Band minimum with anisotropic spin–orbit coupling, in an oblique lattice with plane group p2

A spin-½ particle in the infinite plane has H = p² + 1.5 p₁σy − 0.75 p₂σx + V, where p₁ and p₂ are the components of −i∇ along ∇x and across it (on the side of ∇y), and

V = 0.5 C₁ + 0.4 C₂
C₁ = cos y
C₂ = cos(x − y)

The coordinates are the phases bᵢ·r of the cell's reciprocal basis, so ∇² = ∂x² + 0.5∂x∂y + 1.25∂y², with energies in units of ħ²b₁²/2m. Reciprocal vectors G = (h, j) have integer entries, and |G|² = h² + 0.5hj + 1.25j². Bound its least energy E₁ over all Bloch vectors. Γ is the point k = 0.

Bounds are rounded outwards (lower ones down, upper ones up), and squared distances are rounded up. Percentages come from the printed numbers.

Term by term, V ≥ v = −(0.5×1 + 0.4×1) = −0.9. First bound E₀, the least energy of p² + V, whose eigenfunction is positive and so fully symmetric.

function | t = p² | mean square
f₁ = 1 | 0 | 1
f₂ = cos x | 1 | 1/2
f₃ = cos y | 1.25 | 1/2
f₄ = cos(x − y) | 1.75 | 1/2
f₅ = cos(x − 2y) | 5 | 1/2
f₆ = cos 2y | 5 | 1/2

C₁f₁ = f₃
C₂f₁ = f₄
Vf₁ = 0.5 f₃ + 0.4 f₄
C₁f₃ = (1/2) f₁ + (1/2) f₆
C₂f₃ = (1/2) f₂ + (1/2) f₅
Vf₃ = 0.25 f₁ + 0.2 f₂ + 0.2 f₅ + 0.25 f₆

Orthogonal to f₁ and f₃, p² + V ≥ t + v ≥ 1 − 0.9 = 0.1. So E = −0.178 is a lower bound if the Schur complement of p² + V − E on f₁ and f₃ is nonnegative. Each other function lowers that by at most the product of its couplings over t + v − E, which leaves [[a, b], [b, c]], with
a = 0.178 − 0.08/1.028 ≥ 0.1001
c = 0.714 − 0.02/0.278 − 0.05125/4.278 ≥ 0.63
b = 0.25
As a > 0 and ac ≥ b², E₀ ≥ −0.178. From above, f₁ + u f₃ has energy (0.5 u + 0.625 u²)/(1 + 0.5 u²), and u = −0.37 gives E₀ ≤ −0.093. More functions give −0.1423 ≤ E₀ ≤ −0.1422.

Without V the least energy is min [p² − 1.5 |p|] = −0.5625, so E₁ ≥ −1.463. Multiplying the minimizing spinor plane wave by that eigenfunction gives E₁ ≤ E₀ − 0.5625 ≤ −0.704. Completing squares, H = (p₁ + 0.75σy)² + (p₂ − 0.375σx)² − 0.703125 + V. A gauge field, even a matrix one, can't bring the kinetic energy below that of the spinor's modulus, so this diamagnetic inequality gives E₁ ≥ E₀ − 0.703125 ≥ −0.846. Or give a share s of p² to the spin terms and the rest to V, and add the two parts' least energies. These rows include the best of s = 0.1, 0.2, …, 0.9:

s | spin part ≥ | lattice part ≥ | E₁ ≥
0.6 | −0.938 | −0.310 | −1.248
0.8 | −0.704 | −0.457 | −1.161

V's symmetries, with the spin turned to match, and time reversal leave 1/2 of the zone, a polygon with corners (5/38, −10/19), (−5/38, 10/19), (23/38, −8/19), (15/38, 8/19) and (15/38, −11/19). Keep 82 spinor waves, and use H ≥ p² − 1.5 |p| − 0.9 on the rest, with |p| ≥ |G| − max |k|, in a Schur complement at energy 0.5, to get a lower matrix. Cut the domain into cells, and let μ be the lower matrix's least eigenvalue at k, which is at most the lowest band there. For any point c, μ − |k − c|² is concave in k, so its least value at the corners bounds the whole cell. With rounded entries, eight triangles give E₁ ≥ −0.779:

corners | μ there | c | squared distance to c | least difference
(0, 0), (−5/38, 10/19), (15/38, 8/19) | −0.672, −0.641, −0.643 | (0.13, 0.24) | 0.105, 0.134, 0.136 | −0.779
(5/38, −10/19), (0, 0), (5/19, −1/19) | −0.641, −0.672, −0.726 | (0.21, −0.23) | 0.128, 0.087, 0.047 | −0.773
(5/38, −10/19), (23/38, −8/19), (5/19, −1/19) | −0.641, −0.643, −0.726 | (0.26, −0.24) | 0.138, 0.129, 0.045 | −0.779
(5/38, −10/19), (23/38, −8/19), (15/38, −11/19) | −0.641, −0.643, −0.643 | (0.37, −0.47) | 0.068, 0.065, 0.015 | −0.709
(5/19, −1/19), (0, 0), (15/76, 4/19) | −0.726, −0.672, −0.704 | (0.24, 0.04) | 0.011, 0.065, 0.035 | −0.739
(5/19, −1/19), (15/76, 4/19), (15/38, 8/19) | −0.726, −0.704, −0.643 | (0.31, 0.12) | 0.044, 0.018, 0.134 | −0.777
(5/19, −1/19), (1/2, 0), (15/38, 8/19) | −0.726, −0.676, −0.643 | (0.31, 0.12) | 0.044, 0.043, 0.134 | −0.777
(5/19, −1/19), (23/38, −8/19), (1/2, 0) | −0.726, −0.643, −0.676 | (0.37, −0.17) | 0.023, 0.105, 0.065 | −0.749

Ritz's value at about (0.255, −0.003), found by the bisection below, gives E₁ ≤ −0.726628. The slack is the distance to the best upper bound, as a share of E₀ − E₁ ≈ 0.584. Now bisect the worst cell repeatedly, each half keeping its parent's bound if that is better. Here the corner values and distances aren't rounded.

method | E₁ ≥ | slack | time
diamagnetic | −0.846 | 20% | –
sharing, s = 0.8 | −1.161 | 74% | –
three triangles | −0.988 | 45% | 25 ms
eight triangles | −0.777 | 8.6% | 0.1 s
30 triangles | −0.7287 | 0.35% | 0.4 s
120 triangles | −0.726632 | 0.00068% | 1.6 s

So −0.726632 ≤ E₁ ≤ −0.726628. At Γ the band is at least −0.672, so the minimum isn't there. The spin terms gain between 1.03 and 1.04 times what they do without V. At other couplings:

spin–orbit terms times | E₀ − E₁ | without V | a near-best k
0.5 | [0.149, 0.150] | 0.141 | (0.37, 0.001)
1 | [0.584, 0.585] | 0.563 | (0.26, −0.003)
1.5 | [1.293, 1.294] | 1.266 | (0.12, 0.003)